One electron in S₃O₃⁷¹⁺, with neighbouring nuclei 0.8 bohr apart

Nuclei of charges 16, 8, 16, 8, 16 and 8 are fixed in order round a regular hexagon of side 0.8 bohr. In atomic units and in the continuum, an electron has h = −∇²/2 − Σ Zₖ/rₖ. Bound its lowest level E.

Final and intermediate bounds are rounded outwards (lower ones down, upper ones up), with their coefficients rounded in the safe direction and distances between nuclei down. Gaps come from the printed bounds.

1. The united atom. With kinetic shares 2/9, 1/9, 2/9, 1/9, 2/9, 1/9, h is an average of atoms of charge 72, so E ≥ −72²/2 = −2592.

2. A ball around each nucleus. For any vector field F, −∇² ≥ div F − F². Take F outward, of size Z(1 − x²) with x = r/a, in disjoint balls of radius a, and zero outside. In a ball that leaves the potential −W, with W ≤ Z²(1 − x²)²/2 + 2Zx/a + Σ Zₖ/(dₖ − ax), summed over the other nuclei at distances dₖ. That sum is convex, so it lies below its chord. The resulting quartic is convex for x ≥ 0.6, and below that x² − x⁴/2 ≥ 0.82x². Outside the balls the attraction is harmonic, so it peaks on a surface, where it's below W. Hence E ≥ −max W.
Nuclei 1, 3 and 5, a = 0.44: the chord runs from 16/0.8 + 32/1.385 + 8/1.6 ≤ 48.11 to 16/0.36 + 32/0.945 + 8/1.16 ≤ 85.21, so
W ≤ 176.11 + 109.9x − 256x² + 128x⁴ ≤ max(176.11 + 109.9²/(4·209.92), 158.01) ≤ 190.5.
Nuclei 2, 4 and 6, a = 0.36: the chord runs from 32/0.8 + 16/1.385 + 16/1.6 ≤ 61.56 to 32/0.44 + 16/1.025 + 16/1.24 ≤ 101.3, so
W ≤ 93.56 + 84.19x − 64x² + 32x⁴ ≤ max(93.56 + 0.6·84.19 − 0.36·52.48, 145.75) ≤ 145.8.
So E ≥ −190.5.

3. A trial state. Put e^(−s) at nucleus 1, with s = 16r. Its kinetic energy is (1/2)·16², and its potential is 16·v(s), with v = 1/s − (1/s + 1)e^(−2s).
Charge 16 at the centre: v = 1.
Charge 16 at distance 0.8: s = 12.8 and v ≥ 0.078124.
Charge 32 at distance 0.8√3: s ≤ 22.171 and v ≥ 0.045103.
Charge 8 at distance 1.6: s = 25.6 and v ≥ 0.039062.
So E ≤ (1/2)·16² − 16·(16 + 16·0.078124 + 32·0.045103 + 8·0.039062) ≤ −176.0.

Result: −190.5 ≤ E ≤ −176.0. Relative to the trial state's total binding, 176.0, the gaps are 1373% (united atom) and 8.2% (balls). The nuclei repel by 768/0.8 + 960/(0.8√3) + 384/1.6 ≥ 1892.8, so the total is at least 1702.3, above the −128 of separated nuclei.

Second case. Nuclei of charges 16, 8, 16, 8, 16 and 8 are fixed in order round a regular hexagon of side 1.2 bohr.

1. The united atom. As in the last case.

2. A ball around each nucleus.
Nuclei 1, 3 and 5, a = 0.66: the chord runs from 16/1.2 + 32/2.078 + 8/2.4 ≤ 32.07 to 16/0.54 + 32/1.418 + 8/1.74 ≤ 56.80, so
W ≤ 160.07 + 73.22x − 256x² + 128x⁴ ≤ max(160.07 + 73.22²/(4·209.92), 105.29) ≤ 166.5.
Nuclei 2, 4 and 6, a = 0.54: the chord runs from 32/1.2 + 16/2.078 + 16/2.4 ≤ 41.04 to 32/0.66 + 16/1.538 + 16/1.86 ≤ 67.50, so
W ≤ 73.04 + 56.09x − 64x² + 32x⁴ ≤ max(73.04 + 56.09²/(4·52.48), 97.13) ≤ 97.2.
So E ≥ −166.5.

3. A trial state. Put e^(−s) at nucleus 1, with s = 16r. Its kinetic energy is (1/2)·16², and its potential is 16·v(s), with v = 1/s − (1/s + 1)e^(−2s).
Charge 16 at the centre: v = 1.
Charge 16 at distance 1.2: s = 19.2 and v ≥ 0.052083.
Charge 32 at distance 1.2√3: s ≤ 33.256 and v ≥ 0.030069.
Charge 8 at distance 2.4: s = 38.4 and v ≥ 0.026041.
So E ≤ (1/2)·16² − 16·(16 + 16·0.052083 + 32·0.030069 + 8·0.026041) ≤ −160.0.

Result: −166.5 ≤ E ≤ −160.0. Relative to the trial state's total binding, 160.0, the gaps are 1520% (united atom) and 4.1% (balls). The nuclei repel by 768/1.2 + 960/(1.2√3) + 384/2.4 ≥ 1261.8, so the total is at least 1095.3, above the −128 of separated nuclei.

Third case. Nuclei of charges 16, 8, 16, 8, 16 and 8 are fixed in order round a regular hexagon of side 1.65 bohr.

1. The united atom. As in the last case.

2. A ball around each nucleus.
Nuclei 1, 3 and 5, a = 0.825: the chord runs from 16/1.65 + 32/2.857 + 8/3.3 ≤ 23.33 to 16/0.825 + 32/2.032 + 8/2.475 ≤ 38.38, so
W ≤ 151.33 + 53.84x − 256x² + 128x⁴ ≤ max(151.33 + 53.84²/(4·209.92), 77.17) ≤ 154.8.
Nuclei 2, 4 and 6, a = 0.825: the chord runs from 32/1.65 + 16/2.857 + 16/3.3 ≤ 29.85 to 32/0.825 + 16/2.032 + 16/2.475 ≤ 53.13, so
W ≤ 61.85 + 42.68x − 64x² + 32x⁴ ≤ max(61.85 + 42.68²/(4·52.48), 72.53) ≤ 72.6.
So E ≥ −154.8.

3. A trial state. Put e^(−s) at nucleus 1, with s = 16r. Its kinetic energy is (1/2)·16², and its potential is 16·v(s), with v = 1/s − (1/s + 1)e^(−2s).
Charge 16 at the centre: v = 1.
Charge 16 at distance 1.65: s = 26.4 and v ≥ 0.037878.
Charge 32 at distance 1.65√3: s ≤ 45.727 and v ≥ 0.021868.
Charge 8 at distance 3.3: s = 52.8 and v ≥ 0.018939.
So E ≤ (1/2)·16² − 16·(16 + 16·0.037878 + 32·0.021868 + 8·0.018939) ≤ −151.3.

Result: −154.8 ≤ E ≤ −151.3. Relative to the trial state's total binding, 151.3, the gaps are 1613% (united atom) and 2.3% (balls). The nuclei repel by 768/1.65 + 960/(1.65√3) + 384/3.3 ≥ 917.7, so the total is at least 762.9, above the −128 of separated nuclei.